The π population of C3 in OHCHCHCHCHBH₂ from energy bounds alone

C₄H₇BO is the planar all-trans zigzag OH–CH–CH–CH–CH–BH₂, numbered 1 to 6 in that order. Its chain bonds lie in the yz plane at ±30° to +y, with the even atoms towards +z, and all its angles are 120°, with the zigzag continued by the H on O1. It has O1–C2 = 1.34, C2–C3 = 1.36, C3–C4 = 1.44, C4–C5 = 1.37, C5–B6 = 1.53, O–H = 0.97, C–H = 1.09 and B–H = 1.19 Å. Ĥ is the Coulomb Hamiltonian of 6 π electrons (38 more are frozen) in 6 orbitals: π₁² π₂² π₃² of Hartree–Fock (RHF) in cc-pVDZ, and the 3 virtual π combinations closest to the STO-3G space. Its rounded integrals define a finite-basis problem, not the continuum one. Energies are in mEh, with totals counted from E(RHF) = −255.055 Eh. The Fock levels are π₁ −596 (75% on O1), π₂ −432 (34% on C4), π₃ −301 (33% on C5), π₄ 151 (35% on B6), π₅ 300 (37% on B6) and π₆ 411 (31% on C5). Percentages are uncertified weights of orbitals on atoms and, below, of vectors in excitations i → a of the RHF determinant (only the largest are listed).

ψ is the lowest of 175 ¹A′ states (in Cs), and A is the π population of C3, the number of electrons in its atomic orbital. Operators are projected on these states. Atomic orbitals are the valence STO-3G functions, projected on the active orbitals and Löwdin-orthogonalized. Enclose ⟨A⟩ in ψ from the concavity of the lowest energy of Ĥ + λA, using a sharp floor under the second level and these trial states, found anew at each λ in fixed orbitals: configuration interaction truncated by excitation rank. Bounds are rounded outwards. Widths are taken from the printed bounds; other table entries, intermediate steps and diagnostics use unrounded values.

As exceptions, the worked example's bounds on ⟨A⟩, its δ, each λ* and ratios quoted in the text come from the printed numbers. The Ritz bound U is rounded up, and Temple's L down.

Shell by shell, RHF gives 2×0.0395 (π₁) + 2×0.2852 (π₂) + 2×0.2306 (π₃) ≈ 1.111. A's spectrum lies between A₋ = 0 and A₊ = 2. With ψ as a trial state, the lowest ¹A′ level of Ĥ + λ(A − 1.11) obeys E₀(λ) ≤ E₀(0) + λ(⟨A⟩ − 1.11). So ⟨A⟩ is enclosed by a Ritz bound U ≥ E₀(0) and Temple's L = E − σ²/(β − E) ≤ E₀(±λ), where E and σ are a trial state's mean energy and spread. β is the second level (at λ = 0, 87% π₃ → π₄) rounded down, and is proved by an untimed Cholesky factorization after lifting the lowest state. λ is in mEh.

CISDT (120 functions) has U = −45.13. At λ = 100, L = −55.084 − 41.529²/(204 + 55.084) ≈ −61.75, so ⟨A⟩ ≥ 1.11 + (−61.75 + 45.13)/100 ≈ 0.94. At λ = −100, L = −49.456 − 38.886²/(230 + 49.456) ≈ −54.87, so ⟨A⟩ ≤ 1.11 + (−45.13 + 54.87)/100 ≈ 1.21.
λ | E | σ | β | L | ⟨A⟩
−500 | −201.19 | 23.1 | 62 | −203.23 | ≤ 1.43
−200 | −68.18 | 30.1 | 207 | −71.48 | ≤ 1.25
−100 | −49.46 | 38.9 | 230 | −54.87 | ≤ 1.21
−50 | −45.50 | 41.6 | 235 | −51.69 | ≤ 1.25
−20 | −44.85 | 42.7 | 235 | −51.36 | ≤ 1.43
0 | −45.14 | 43.0 | 233 | −51.80 | –
20 | −45.99 | 43.2 | 230 | −52.76 | ≥ 0.72
50 | −48.34 | 43.0 | 223 | −55.16 | ≥ 0.90
100 | −55.08 | 41.5 | 204 | −61.75 | ≥ 0.94
200 | −79.14 | 34.7 | 150 | −84.39 | ≥ 0.91
500 | −233.98 | 22.4 | −96 | −237.63 | ≥ 0.72

Summed over excited states, the uncertified curvature −E₀″(0) is χ = 2×0.231²/400 (42% π₃ → π₅) + 2×0.386²/490 (51% π₂ → π₅) + 2×0.247²/579 (56% π₂ → π₆) + 2×0.175²/640 (63% π₁ → π₅) + … ≈ 0.00139. If the uncertainty δ = U − L(0) = 6.67 and χ stayed constant, ±λ would give a width of 2δ/λ + χλ, which is least, 0.27, at λ* = √(13.34/0.00139) ≈ 98. Of the actual 0.27, rounding aside, about 53% comes from curvature, 38% from the errors of L and the rest from the error of U. Upper bounds E cannot replace L: doing so at λ = ±0.5 would claim [1.08109, 1.08181], and miss the true 1.08048.

For each trial space, trying round λ in a range set by λ*, the excitation gap and A's spread, and with the width in units of 0.0301, the distance from RHF's 1.1106 to the uncertified true 1.0805:
trial | dimension | ms each | δ | λ* | best λ tried | lower | upper | width
RHF | 1 | <0.1 | 150 | 460 | ±200 | A₋ | A₊ | 66
CISD | 55 | 0.6 | 7.4 | 100 | ±100 | 0.90 | 1.24 | 11
CISDT | 120 | 0.8 | 6.7 | 98 | ±100 | 0.94 | 1.21 | 9.0
CISDTQ | 165 | 1 | 0.0012 | 1.3 | ±1 | 1.0786 | 1.0824 | 0.13
CISDTQ5 | 174 | 2 | 0.00011 | 0.40 | ±0.5 | 1.0799 | 1.0811 | 0.040

From CISDT to CISDTQ5, δ shrinks 61000-fold and the width 220-fold. The RHF value, 1.11056, is first excluded by CISDTQ, and CISDTQ5 proves that correlation in this space lowers ⟨A⟩ by 0.0294 to 0.0307. Of the uncertified shift, −0.0301, changes of occupation (chiefly π₂ −0.047, π₃ −0.079, π₄ +0.065, π₅ +0.036 and π₆ +0.031) supply −0.0158. The other −0.0143 is off-diagonal, A_pq times the density matrix, with its largest terms from π₃–π₄ (2×0.0785×(−0.0532) ≈ −0.0084), π₂–π₅ (2×0.274×(−0.0143) ≈ −0.0078) and π₅–π₆ (2×0.202×0.0145 ≈ 0.0059).

Varying O1–C2, with new orbitals but λ kept near its best value above, CISDTQ5 gives:
O1–C2 | RHF value | β − U | δ | λ | lower | upper
1.20 Å | 1.185 | 266 | 0.00039 | ±1 | 1.1467 | 1.1491
1.34 Å | 1.111 | 279 | 0.00011 | ±0.5 | 1.0799 | 1.0811
1.50 Å | 1.051 | 293 | 2.8×10⁻⁵ | ±0.2 | 1.03104 | 1.03159
1.60 Å | 1.025 | 298 | 1.2×10⁻⁵ | ±0.2 | 1.01068 | 1.01107

So ⟨A⟩ falls at each step from 1.20 Å to 1.60 Å.